An exotic atom with two τ⁻, two K⁻ and one π⁻ around a charge 5

Two τ⁻, two K⁻ and one π⁻, with masses rounded to 13, 7/2 and 1, move in the continuum around a fixed point charge, with Coulomb forces alone: H = Σ (pᵢ²/(2mᵢ) − 5/rᵢ) + Σ 1/rᵢⱼ. The τ⁻ are spin-½ fermions. The K⁻ are bosons. Bound the lowest energy E.

Final and intermediate bounds are rounded outwards (lower ones down, upper ones up). Gaps come from the printed bounds.

1. No repulsion. The 1s orbitals have exponents 65, 35/2 and 5 and energies −325/2, −175/4 and −25/2, so E ≥ −2·(325/2) − 2·(175/4) − 25/2 = −425.

2. Pair projections. By Cauchy–Schwarz, 1/rᵢⱼ is at least 1/⟨rᵢⱼ⟩ times the projector on both being in 1s. For 1s exponents a and b, ⟨r⟩ = 3/(2a) + 3/(2b) − (3a² + 7ab + 3b²)/(2(a + b)³). With lengths in units of 1/5:
τ⁻τ⁻: ⟨r⟩ = 35/(16·13) ≤ 0.1683, and 5/0.1683 ≥ 29.70
τ⁻K⁻: ⟨r⟩ = 3/26 + 3/7 − (3·13² + 7·13·(7/2) + 3·(7/2)²)/(2·(33/2)³) ≤ 0.4480, and 5/0.4480 ≥ 11.16
τ⁻π⁻: ⟨r⟩ = 3/26 + 3/2 − (3·13² + 7·13 + 3·1²)/(2·14³) ≤ 1.506, and 5/1.506 ≥ 3.32
K⁻K⁻: ⟨r⟩ = 35/(16·(7/2)) = 0.625, and 5/0.625 = 8
K⁻π⁻: ⟨r⟩ = 3/7 + 3/2 − (3·(7/2)² + 7·(7/2) + 3·1²)/(2·(9/2)³) ≤ 1.577, and 5/1.577 ≥ 3.17
Leaving 1s costs at least 121.8 for τ⁻, 32.8 for K⁻ and 9.3 for π⁻. The projectors commute, so it's enough to list the extra energy by how many of each species stay in 1s:
(2, 2, 1): 29.70 + 4·11.16 + 2·3.32 + 8 + 2·3.17 = 95.32
(2, 2, 0): 9.3 + 29.70 + 4·11.16 + 8 = 91.64
(2, 1, 1): 32.8 + 29.70 + 2·11.16 + 2·3.32 + 3.17 = 94.63
(2, 1, 0): 32.8 + 9.3 + 29.70 + 2·11.16 = 94.12
(2, 0, 1): 2·32.8 + 29.70 + 2·3.32 = 101.94
(2, 0, 0): 2·32.8 + 9.3 + 29.70 = 104.6
(1, 2, 1): 121.8 + 2·11.16 + 3.32 + 8 + 2·3.17 = 161.78
In all other cases the excitations alone cost more than the first row. The least is at (2, 2, 0), so E ≥ −425 + 91.64 ≥ −333.4.

3. A trial state. The orbital e^(−ar) has ⟨p²⟩ = a² and ⟨1/r⟩ = a, and repels e^(−br) by ab(a² + 3ab + b²)/(a + b)³. Use e^(−60r) for τ⁻, e^(−10r) for K⁻ and e^(−r) for π⁻, with opposite spins for the two τ⁻.
τ⁻: 60²/26 − 5·60 ≤ −161.5
K⁻: 10²/7 − 5·10 ≤ −35.7
π⁻: 1²/2 − 5 = −4.5
τ⁻τ⁻: ⟨1/r⟩ = 5·60/8 = 37.5
τ⁻K⁻: ⟨1/r⟩ = 60·10·(60² + 3·60·10 + 10²)/70³ ≤ 9.63
τ⁻π⁻: ⟨1/r⟩ = 60·(60² + 3·60 + 1²)/61³ ≤ 1.00
K⁻K⁻: ⟨1/r⟩ = 5·10/8 = 6.25
K⁻π⁻: ⟨1/r⟩ = 10·(10² + 3·10 + 1²)/11³ ≤ 0.99
E ≤ −2·161.5 − 2·35.7 − 4.5 + 37.5 + 4·9.63 + 2 + 6.25 + 2·0.99 ≤ −312.6.

Result: −333.4 ≤ E ≤ −312.6. The gap is 18.5% of the trial energy's rise above step 1, 112.4. The trial orbitals correspond to charges of about 4.62 for τ⁻, 2.86 for K⁻ and 1.00 for π⁻. Step 2 is limited by the escape of one π⁻ from 1s, which saves 3.68 against (2, 2, 1).

Second case. Two τ⁻, two K⁻ and one π⁻, with masses rounded to 13, 7/2 and 1, move in the continuum around a fixed point charge, with Coulomb forces alone: H = Σ (pᵢ²/(2mᵢ) − 6/rᵢ) + Σ 1/rᵢⱼ.

1. No repulsion. The 1s orbitals have exponents 78, 21 and 6 and energies −234, −63 and −18, so E ≥ −2·234 − 2·63 − 18 = −612.

2. Pair projections. With lengths in units of 1/6:
τ⁻τ⁻: ⟨r⟩ = 35/(16·13) ≤ 0.1683, and 6/0.1683 ≥ 35.65
τ⁻K⁻: ⟨r⟩ = 3/26 + 3/7 − (3·13² + 7·13·(7/2) + 3·(7/2)²)/(2·(33/2)³) ≤ 0.4480, and 6/0.4480 ≥ 13.39
τ⁻π⁻: ⟨r⟩ = 3/26 + 3/2 − (3·13² + 7·13 + 3·1²)/(2·14³) ≤ 1.506, and 6/1.506 ≥ 3.98
K⁻K⁻: ⟨r⟩ = 35/(16·(7/2)) = 0.625, and 6/0.625 = 9.6
K⁻π⁻: ⟨r⟩ = 3/7 + 3/2 − (3·(7/2)² + 7·(7/2) + 3·1²)/(2·(9/2)³) ≤ 1.577, and 6/1.577 ≥ 3.80
Leaving 1s costs at least 175.5 for τ⁻, 47.2 for K⁻ and 13.5 for π⁻.
(2, 2, 1): 35.65 + 4·13.39 + 2·3.98 + 9.6 + 2·3.80 = 114.37
(2, 2, 0): 13.5 + 35.65 + 4·13.39 + 9.6 = 112.31
(2, 1, 1): 47.2 + 35.65 + 2·13.39 + 2·3.98 + 3.80 = 121.39
(2, 1, 0): 47.2 + 13.5 + 35.65 + 2·13.39 = 123.13
(2, 0, 1): 2·47.2 + 35.65 + 2·3.98 = 138.01
(2, 0, 0): 2·47.2 + 13.5 + 35.65 = 143.55
(1, 2, 1): 175.5 + 2·13.39 + 3.98 + 9.6 + 2·3.80 = 223.46
In all other cases the excitations alone cost more than the first row. The least is at (2, 2, 0), so E ≥ −612 + 112.31 ≥ −499.7.

3. A trial state. Use e^(−74r) for τ⁻, e^(−14r) for K⁻ and e^(−2r) for π⁻, with opposite spins for the two τ⁻.
τ⁻: 74²/26 − 6·74 ≤ −233.3
K⁻: 14²/7 − 6·14 = −56
π⁻: 2²/2 − 6·2 = −10
τ⁻τ⁻: ⟨1/r⟩ = 5·74/8 = 46.25
τ⁻K⁻: ⟨1/r⟩ = 74·14·(74² + 3·74·14 + 14²)/88³ ≤ 13.35
τ⁻π⁻: ⟨1/r⟩ = 74·2·(74² + 3·74·2 + 2²)/76³ ≤ 2.00
K⁻K⁻: ⟨1/r⟩ = 5·14/8 = 8.75
K⁻π⁻: ⟨1/r⟩ = 14·2·(14² + 3·14·2 + 2²)/16³ ≤ 1.95
E ≤ −2·233.3 − 2·56 − 10 + 46.25 + 4·13.35 + 2·2.00 + 8.75 + 2·1.95 = −472.3.

Result: −499.7 ≤ E ≤ −472.3. The gap is 19.6% of the trial energy's rise above step 1, 139.7. The trial orbitals correspond to charges of about 5.69 for τ⁻, 4.00 for K⁻ and 2.00 for π⁻. Step 2 is limited by the escape of one π⁻ from 1s, which saves 2.06 against (2, 2, 1).

Third case. Two τ⁻, two K⁻ and one π⁻, with masses rounded to 13, 7/2 and 1, move in the continuum around a fixed point charge, with Coulomb forces alone: H = Σ (pᵢ²/(2mᵢ) − 30/rᵢ) + Σ 1/rᵢⱼ.

1. No repulsion. The 1s orbitals have exponents 390, 105 and 30 and energies −5850, −1575 and −450, so E ≥ −2·5850 − 2·1575 − 450 = −15300.

2. Pair projections. With lengths in units of 1/30:
τ⁻τ⁻: ⟨r⟩ = 35/(16·13) ≤ 0.1683, and 30/0.1683 ≥ 178.25
τ⁻K⁻: ⟨r⟩ = 3/26 + 3/7 − (3·13² + 7·13·(7/2) + 3·(7/2)²)/(2·(33/2)³) ≤ 0.4480, and 30/0.4480 ≥ 66.96
τ⁻π⁻: ⟨r⟩ = 3/26 + 3/2 − (3·13² + 7·13 + 3·1²)/(2·14³) ≤ 1.506, and 30/1.506 ≥ 19.92
K⁻K⁻: ⟨r⟩ = 35/(16·(7/2)) = 0.625, and 30/0.625 = 48
K⁻π⁻: ⟨r⟩ = 3/7 + 3/2 − (3·(7/2)² + 7·(7/2) + 3·1²)/(2·(9/2)³) ≤ 1.577, and 30/1.577 ≥ 19.02
Leaving 1s costs at least 4387.5 for τ⁻, 1181.2 for K⁻ and 337.5 for π⁻.
(2, 2, 1): 178.25 + 4·66.96 + 2·19.92 + 48 + 2·19.02 = 571.97
(2, 2, 0): 337.5 + 178.25 + 4·66.96 + 48 = 831.59
(2, 1, 1): 1181.2 + 178.25 + 2·66.96 + 2·19.92 + 19.02 = 1552.23
(1, 2, 1): 4387.5 + 2·66.96 + 19.92 + 48 + 2·19.02 = 4627.38
In all other cases the excitations alone cost more than the first row. The least is at (2, 2, 1), so E ≥ −15300 + 571.97 ≥ −14728.1.

3. A trial state. Use e^(−385r) for τ⁻, e^(−100r) for K⁻ and e^(−26r) for π⁻, with opposite spins for the two τ⁻.
τ⁻: 385²/26 − 30·385 ≤ −5849.0
K⁻: 100²/7 − 30·100 ≤ −1571.4
π⁻: 26²/2 − 30·26 = −442
τ⁻τ⁻: ⟨1/r⟩ = 5·385/8 ≤ 240.63
τ⁻K⁻: ⟨1/r⟩ = 385·100·(385² + 3·385·100 + 100²)/485³ ≤ 92.38
τ⁻π⁻: ⟨1/r⟩ = 385·26·(385² + 3·385·26 + 26²)/411³ ≤ 25.80
K⁻K⁻: ⟨1/r⟩ = 5·100/8 = 62.5
K⁻π⁻: ⟨1/r⟩ = 100·26·(100² + 3·100·26 + 26²)/126³ ≤ 24.02
E ≤ −2·5849.0 − 2·1571.4 − 442 + 240.63 + 4·92.38 + 2·25.80 + 62.5 + 2·24.02 ≤ −14510.5.

Result: −14728.1 ≤ E ≤ −14510.5. The gap is 27.6% of the trial energy's rise above step 1, 789.5. The trial orbitals correspond to charges of about 29.6 for τ⁻, 28.6 for K⁻ and 26.0 for π⁻.